Cutting a 16-site piece of the square lattice into fragments: lower bounds in the Hubbard model

The sites, with one orbital each, lie on a square grid:

 1   2
 3   4   5   6
     7       8   9
    10  11  12  13
    14      15  16

The 19 nearest-neighbour bonds are 1–2, 3–4–5–6, 8–9, 10–11–12–13, 15–16, 1–3, 2–4, 4–7, 6–8, 7–10, 8–12, 9–13, 10–14, 12–15 and 13–16. The Hamiltonian is H = −t Σ hᵢⱼ + U Σ nᵢ↑nᵢ↓, where hᵢⱼ = Σσ (c†ᵢσ cⱼσ + h.c.) hops along a bond. Here t = 1 and U = 12, so energies are in units of t.

We bound E₀, the lowest energy of this finite lattice model with 14 electrons, using interacting pieces of at most six sites.

Bounds are rounded outwards (lower ones down, upper ones up, after a tiny safety margin that can shift even round values). Gaps and percentages come from the printed numbers.

From above, the best determinant found, with Sᶻ = 4, gives −5.724 and a matrix-product state of bond dimension 200 gives E₀ ≤ −7.592, with a hopping energy of −10.4. For a lower bound, put xᵢ = nᵢ − 1 and qᵢ = xᵢ²/2. Since Σxᵢ = −2, the on-site terms equal 12Σqᵢ − 12, and any multiple μ(Σxᵢ + 2) can be subtracted. If H is cut into pieces, E₀ is at least the sum of their lowest eigenvalues, each taken over all electron numbers N and spins S (Anderson's bound).

Start with the bonds. Each term is shared equally among those of the 19 pieces that contain it. Here μ = −5.4, which leaves a constant of −1.2. Like pieces share a row.

piece | how many | N, S | energy ≥
−h₁₂ + 6(q₁ + q₂) + 2.7(x₁ + x₂) | 4 | 1, 1/2 | −0.701
−h₂₄ + 6q₂ + 3q₄ + 2.7x₂ + 1.35x₄ | 6 | 2, 0 | −0.807
−h₆₈ + 6q₆ + 4q₈ + 2.7x₆ + 1.8x₈ | 6 | 1, 1/2 | −0.752
−h₈,₁₂ + 4q₈ + 3q₁₂ + 1.8x₈ + 1.35x₁₂ | 2 | 2, 0 | −0.916
−h₁₀,₁₄ + 4q₁₀ + 12q₁₄ + 1.8x₁₀ + 5.4x₁₄ | 1 | 1, 1/2 | −0.620

So E₀ ≥ −1.2 − 4×0.701 − 6×0.807 − 6×0.752 − 2×0.916 − 0.620 = −15.810. The pieces' ground states disagree: ⟨q₂⟩ is 0.074 in {2, 4} but 0.250 in {1, 2} (the symmetry-averaged trial state has 0.043). Moving a little of a term to the piece where it contributes the higher energy raises the sum.

The next table tunes the shares, then adds a free-electron piece that spans the whole graph (its minimum is −Σ|one-electron levels|), and then lets overlapping pieces trade terms Sᵢ·Sⱼ, xᵢxⱼ and longer hops that cancel in the sum. Each entry has its own tuned μ. A piece that lies inside a larger one is dropped. A linking piece is a bond that those rings miss, with its neighbours if that makes at most six.

pieces | how many | sites in each | equal | tuned | free piece | trades | gap/hopping energy | seconds
bonds | 19 | 2 | −15.51 | −15.30 | −14.29 | −14.29 | 64% | 1.5
stars (a site and its neighbours) | 15 | 3–5 | −11.07 | −9.65 | −9.65 | −9.45 | 18% | 4.3
connected triples | 31 | 3 | −12.22 | −11.38 | −11.38 | −11.10 | 34% | 6.6
squares with linking pieces | 10 | 4–6 | −10.12 | −8.82 | −8.82 | −8.65 | 10% | 20
connected sets of four | 48 | 4 | −11.59 | −9.16 | −9.16 | −8.97 | 13% | 54
fused squares (joined in pairs where they share a bond) with linking pieces | 9 | 4–6 | −9.86 | −8.52 | −8.52 | −8.40 | 7.8% | 21

For the fused squares with linking pieces, the three steps remove 59%, 0% and 5% of the equal shares' gap.

Here is a whole certificate on the fused squares with linking pieces, with the shares from the column “tuned” rounded. Here μ = −4.35, which leaves a constant of −3.3. A piece's slack is its mean in the trial state less its bound.

piece | copies | N, S | energy ≥ | slack
−(h₁₂ + h₁₃) − 0.38(h₂₄ + h₃₄) + 12q₁ + 8.93(q₂ + q₃) + 1.97q₄ + 4.35x₁ + 3.61(x₂ + x₃) + 0.83x₄ | 1 | 4, 0 | −0.731 | 0.088
−0.51(h₂₄ + h₃₄) − 0.85h₄₅ − 0.76h₄₇ − 0.35h₅₆ + 2.52(q₂ + q₃) + 8.11q₄ + 6.93q₅ + 1.95q₆ + 4.44q₇ + 0.6(x₂ + x₃) + 2.85x₄ + 2.44x₅ + 0.75x₆ + 1.58x₇ | 1 | 6, 1 | −0.858 | 0.197
−0.11(h₂₄ + h₃₄) − 0.14h₄₅ − 0.23h₄₇ − 0.1h₇,₁₀ + 0.55(q₂ + q₃) + 1.86q₄ + 0.66q₅ + 2q₇ + 0.42q₁₀ + 0.14(x₂ + x₃) + 0.65x₄ + 0.21x₅ + 0.74x₇ + 0.15x₁₀ | 1 | 5, 3/2 | −0.207 | 0.053
−0.01h₄₅ − 0.02(h₅₆ + h₆₈) + 0.02q₄ + 0.19q₅ + 0.24q₆ + 0.08q₈ + 0.01x₄ + 0.07x₅ + 0.09x₆ + 0.03x₈ | 1 | 3, 1/2 | −0.021 | 0.006
−0.01h₄₇ − 0.04h₇,₁₀ − 0.02h₁₀,₁₁ − 0.03h₁₀,₁₄ + 0.04q₄ + 0.31q₇ + 0.35q₁₀ + 0.07q₁₁ + 0.37q₁₄ + 0.01x₄ + 0.12x₇ + 0.13x₁₀ + 0.02x₁₁ + 0.14x₁₄ | 1 | 4, 1 | −0.031 | 0.007
−0.63h₅₆ − 0.98h₆₈ − 0.32h₈₉ − 0.25h₈,₁₂ + 4.22q₅ + 9.81q₆ + 6.98q₈ + 1.68q₉ + 0.64q₁₂ + 1.63x₅ + 3.51x₆ + 2.53x₈ + 0.52x₉ + 0.17x₁₂ | 1 | 5, 1/2 | −0.660 | 0.181
−0.86h₇,₁₀ − 0.85h₁₀,₁₁ − 0.97h₁₀,₁₄ − 0.46h₁₁,₁₂ + 5.25q₇ + 10.89q₁₀ + 7.58q₁₁ + 1.82q₁₂ + 11.63q₁₄ + 1.91x₇ + 3.98x₁₀ + 2.72x₁₁ + 0.7x₁₂ + 4.21x₁₄ | 1 | 5, 1/2 | −0.861 | 0.148
−0.68h₈₉ − 0.54h₈,₁₂ − (h₉,₁₃ + h₁₃,₁₆ + h₁₅,₁₆) − 0.88h₁₂,₁₃ − 0.76h₁₂,₁₅ + 4.37q₈ + 10.32q₉ + 5.58q₁₂ + 11.83q₁₃ + 10.91q₁₅ + 12q₁₆ + 1.62x₈ + 3.83x₉ + 2.03x₁₂ + 4.32x₁₃ + 4.03x₁₅ + 4.35x₁₆ | 1 | 6, 0 | −1.445 | 0.138
−0.21h₈,₁₂ − 0.13h₁₀,₁₁ − 0.54h₁₁,₁₂ − 0.12h₁₂,₁₃ − 0.24h₁₂,₁₅ + 0.57q₈ + 0.34q₁₀ + 4.35q₁₁ + 3.96q₁₂ + 0.17q₁₃ + 1.09q₁₅ + 0.17x₈ + 0.09x₁₀ + 1.61x₁₁ + 1.45x₁₂ + 0.03x₁₃ + 0.32x₁₅ | 1 | 5, 3/2 | −0.414 | 0.118

So E₀ ≥ −3.3 − 0.731 − 0.858 − 0.207 − 0.021 − 0.031 − 0.660 − 0.861 − 1.445 − 0.414 = −8.528. The slacks add up to 0.936, which is this certificate's gap, and 21% of that lies in the piece on {2, 3, 4, 5, 6, 7}. The best entry in the table of all the cuts gives −8.40 ≤ E₀ ≤ −7.592.